Bounds from concavity in the Hubbard model on the NbO net at n = 1

Spin-½ electrons move on an infinite three-dimensional lattice with sites A, B and C in each cell. Each cell's bonds, with the far end's cell offset in brackets, are B–A(1,0,0), C–A(1,0,0), A–B(0,1,0), C–B(0,1,0), A–C(0,0,1), B–C(0,0,1). Each site has four bonds.

  H = −Σ_bonds t T_ij + Σ_sites (U/2) q_i²,

with T_ij = Σ_σ (c†_iσ c_jσ + h.c.) and q_i = n_i − 1. Here t = 1 and U = 8. There is n = 1 electron per site, and e is the ground-state energy per site. What do energy bounds at other values of U prove about w = ⟨∂H/∂U⟩ per site, in any ground state at U = 8?

Bounds on e and w are rounded outwards (lower ones down, upper ones up), and a tiny safety margin can shift even round values. Gaps come from the printed numbers.

Here w = 0.5⟨q_i²⟩, averaged over equivalent terms. The ground state at U = 8 is a trial state at any other U, so e(U) ≤ e(8) + (U − 8)w. A lower bound at a larger U therefore limits w from below, and one at a smaller U from above.

Lower bounds come from Anderson's argument. In a symmetry-averaged state equivalent terms have equal means, so one cell of H has the same mean as any cluster operator h with the same total coefficient for each type of term. That mean is at least the lowest level of h over all particle numbers. All sites are equivalent. The coefficients are optimized on the sites A000 B000 C001 B011, and then on A000 B000 A001 C001 B011 C012 A101 A111, there with T_ij and S_i·S_j allowed on further pairs (S_i the spin at i), in 5 s a point. Sites are named by position, so B100 is site B of cell (1,0,0). Upper bounds are from mean-field states or rods in matrix-product states of bond dimension up to 64. The gap between the two is given relative to the energy that the upper bound gains over uncorrelated sites, filled at random so as to minimize just the on-site terms. These have energy 0.

At U = 8, with sites numbered from 1 as listed, the coefficients on four sites round to
  h = −6(T_13 + T_23 + T_34)/3 + 1.32(q_1² + q_2² + q_4²)/3 + 10.68 q_3².
With 0, 1, 2, … electrons the lowest levels are about 12.00, 0.26, −2.50, −2.82, −3.123, −2.82, −2.50, 0.26, 12.00. The proved minimum gives e ≥ −3.1232/3 ≥ −1.042.

At U = 16, the coefficients on four sites round to
  h = −6(T_13 + T_23 + T_34)/3 + 3.51(q_1² + q_2² + q_4²)/3 + 20.49 q_3².
The levels are about 24.00, 2.91, 0.25, −0.74, −1.657, −0.74, 0.25, 2.91, 24.00. The proved minimum gives e ≥ −1.6569/3 ≥ −0.553.

The table's other lower bounds, including all those on 8 sites, come from separate certificates that are not shown. Unless stated otherwise, what follows uses the better lower bound in each row.
U | lower bound, 4 sites | lower bound, 8 sites | upper bound | gap
0 | −2.310 | −2.001 | – | –
2 | −1.863 | −1.553 | – | –
4 | −1.517 | −1.202 | −0.849 | 42%
6 | −1.253 | −0.933 | – | –
8 | −1.042 | −0.735 | −0.474 | 55%
12 | −0.739 | −0.492 | – | –
16 | −0.553 | −0.362 | −0.245 | 48%
24 | −0.355 | −0.234 | – | –
32 | −0.257 | −0.172 | – | –

The chords from U = 8 are:
  to 0: w ≤ (−0.474 + 2.001)/8 ≤ 0.191
  to 2: w ≤ (−0.474 + 1.553)/6 ≤ 0.180
  to 4: w ≤ (−0.474 + 1.202)/4 ≤ 0.182
  to 6: w ≤ (−0.474 + 0.933)/2 ≤ 0.230
  to 12: w ≥ (−0.492 + 0.474)/4 ≥ −0.005
  to 16: w ≥ (−0.362 + 0.474)/8 ≥ 0.014
  to 24: w ≥ (−0.234 + 0.474)/16 ≥ 0.015
  to 32: w ≥ (−0.172 + 0.474)/24 ≥ 0.012
So 0.015 ≤ w ≤ 0.180, from U = 24 and 2. The trial state has 0.055 (uncertified). With four sites the range is 0.009 to 0.230. The short chord to 12 is not the best, and over so small a step the gap 0.261 amounts to 0.065 in w.

At U = 4 the best chords go to 12 and 0: w ≥ (−0.492 + 0.849)/8 ≥ 0.044 and w ≤ (−0.849 + 2.001)/4 ≤ 0.288, against 0.155 in the trial state.
At U = 16 the best chords go to 32 and 8: w ≥ (−0.172 + 0.245)/16 ≥ 0.004 and w ≤ (−0.245 + 0.735)/8 ≤ 0.062, against 0.015 in the trial state.
These two ranges overlap, so they do not prove that w changes at all. Concavity also fills in the table: e(10) is at least the average of −0.735 and −0.492, so at least −0.614, and at most −0.474 + 2 × (0.180) ≤ −0.114.